Moment hierarchy for the spin-1/2 Heisenberg model on the J₁–J₂ diamond lattice, J = (1, 0.5)

Spins 1/2 sit on the infinite J₁–J₂ diamond lattice. Its 3D cell has two sites (A1, A2), and A2(1,0,0) is A2 shifted by (1,0,0) cells. Each cell's 16 bonds form two symmetry classes:
class 1, J₁ = 1: A1–A2, A1–A2(1,0,0), A1–A2(0,1,0), A1–A2(0,0,−1) (first neighbours, making a connected net)
class 2, J₂ = 0.5: A1–A1(1,0,0), A1–A1(0,1,0), A1–A1(0,0,1), A1–A1(1,−1,0), A1–A1(1,0,1), A1–A1(0,1,1), A2–A2(1,0,0), A2–A2(0,1,0), A2–A2(0,0,1), A2–A2(1,−1,0), A2–A2(1,0,1), A2–A2(0,1,1) (second neighbours, making separate nets)
H = Σ J Sᵢ·Sⱼ counts each bond once, with ħ = 1. Bound the ground-state energy per site, e.

Bounds and proved ranges are rounded outwards (lower ends down, upper ends up), and a tiny safety margin can shift even round values. Gaps and percentages come from the printed numbers.

Let c₁, c₂ be the means of ⟨S·S⟩ over each class. Then e = 2c₁ + 3c₂. Adding angular momenta shows 4c₁ + 6c₂ ≥ −3/2 on a 5-site simplex (A1, A2, A1(−1,0,0), A1(0,−1,0), A1(0,0,1)). Multiplying by 0.5 gives e ≥ −0.7500.

Any state bounds e from above. These repeat a unit along the given cell vectors, perhaps with commuting or disjoint gates on top, so that interval arithmetic can evaluate them on the infinite lattice.
optimized unit | repeated by | e ≤
six unentangled spins | (1,0,0) (1,−1,1) (0,1,2) | −0.3125 + 10⁻⁶
six spins with 48 commuting gates exp(−iθSᶻSᶻ), one a bond, in local axes | (1,0,0) (1,−1,1) (0,1,2) | −0.4437
one 16-site cluster | (2,−1,0) (1,0,2) (0,2,0) | −0.4226
one 16-site cluster joined by four 4-site gates | (2,−1,0) (1,0,2) (0,2,0) | −0.4447

The matrix ⟨P†Q⟩ over any list of operators is positive semidefinite in every state. A ground state averaged over symmetries keeps its energy, so entries can be equated under translations and 48 point operations, and many vanish or coincide by spin symmetries and time reversal. Optimizing over the remaining entries, or moments, is a semidefinite program, whose dual certificate is verified in interval arithmetic. The list is centred on A1, with 1 included, and reach is the sum of an operator's sites' distances from the centre, in bonds. For example, with A1, A2, A1(1,0,0) as sites 0 to 2, the matrix's real part, summed over components, includes
P \ Q | S₀ | S₁ | S₂ | iS₀×S₁ | iS₀×S₂
S₀ | 3/4 | c₁ | c₂ | −c₁ | −c₂
S₁ | c₁ | 3/4 | ⟨S₁·S₂⟩ | c₁ | 0
S₂ | c₂ | ⟨S₁·S₂⟩ | 3/4 | 0 | c₂
iS₀×S₁ | −c₁ | c₁ | 0 | 3/8 − (1/2)c₁ | (1/2)⟨S₁·S₂⟩
iS₀×S₂ | −c₂ | 0 | c₂ | (1/2)⟨S₁·S₂⟩ | 3/8 − (1/2)c₂

rung | operators added (how many) | moments | e ≥ | relative gap to −0.4447 | uncertified c₁, c₂ | seconds
1 | Sᵢ to reach 1 (17) | 7 | −0.9376 | 111% | −0.188, −0.187 | <0.1
2 | Sᵢ·Sⱼ on bonds to reach 2 (58) | 61 | −0.7659 | 72% | −0.183, −0.134 | <0.1
3 | Sᵢ×Sⱼ on bonds to reach 2 (58) | 141 | −0.6898 | 55% | −0.148, −0.131 | <0.1
4 | rank-2 SᵢSⱼ on bonds to reach 2 (58) | 141 | −0.6898 | 55% | −0.148, −0.131 | <0.1
5 | products of spins two steps apart to reach 2 (432) | 1015 | −0.5954 | 34% | −0.184, −0.076 | 2
6 | Sᵢ to reach 3 (239); Sᵢ·Sⱼ on bonds to reach 3 (214); rank-2 SᵢSⱼ on bonds to reach 3 (214) | 2564 | −0.5804 | 31% | −0.180, −0.073 | 27
Rank 2 is the symmetric traceless part of the tensor product, and pairs two steps apart get all three products. The levels of a 5-site simplex require 4c₁ + 6c₂ ≥ −1.5, but rungs 1 and 2 have −1.874 and −1.536. Rung 3 has −1.378.

Starting from rung 5's −0.5954, each group of operators is either dropped or extended by one shell, and the extensions' gains were used to choose rung 6:
operators | e ≥ if dropped | next reach (how many) | moments | e ≥ if extended
Sᵢ | −0.5954 | 2 (83) | 1015 | −0.5954
Sᵢ·Sⱼ on bonds | −0.5984 | 3 (214) | 1527 | −0.5954
Sᵢ×Sⱼ on bonds | −0.5954 | 3 (214) | 2018 | −0.5954
rank-2 SᵢSⱼ on bonds | −0.5970 | 3 (214) | 2514 | −0.5954
products of spins two steps apart | −0.6898 | not run | – | –
Dropping products of spins two steps apart costs most, 0.0944 or 63% of that rung's gap. Adding Sᵢ·Sⱼ on bonds gained 0.1717 at first, but only 0.003 of that is lost by dropping them now.

Rung 6 raises the −0.7500 worked out above to −0.5804, with a separate certificate that isn't printed. So −0.5804 ≤ e ≤ −0.4447, which is 0.1322 to 0.2679 below the unentangled state's −0.3125. Minimizing and maximizing a mean under rung 5 and e ≤ −0.4447 bounds it too.
symmetry-averaged mean | rung 6, uncertified | best trial state | proved range
c₁ | −0.180 | −0.178 | −0.311 to −0.011
c₂ | −0.073 | −0.029 | −0.141 to 0.059
S·S on A1–A2(1,1,0) (2 steps) | 0.063 | not run | −0.046 to 0.138
S·S on A1–A1(1,1,1) (2 steps) | 0.030 | not run | −0.277 to 0.238
S·S on A1–A2(1,1,−1) (3 steps) | −0.023 | not run | ≥ −0.661
S·S on A1–A2(1,−1,1) (3 steps) | −0.072 | not run | ≥ −0.314

At other values of J₂, rung 5 and a state with commuting gates, its repeating unit and angles chosen afresh for each row, give these bounds, beside the rung's uncertified means:
J₂ | e ≥ | e ≤ | relative gap | c₁ | c₂ | S·S on A1–A2(1,1,0)
−0.1 | −0.7987 | −0.7643 | 4.5% | −0.34 | 0.20 | −0.20
0.1 | −0.5933 | −0.5252 | 13% | −0.33 | 0.12 | −0.09
0.3 | −0.5467 | −0.4048 | 35% | −0.26 | −0.01 | 0.05
0.7 | −0.7128 | −0.5269 | 35% | −0.12 | −0.11 | 0.07
0.9 | −0.8559 | −0.6401 | 34% | −0.09 | −0.12 | 0.06
1.3 | −1.1679 | −0.8909 | 31% | −0.06 | −0.13 | 0.05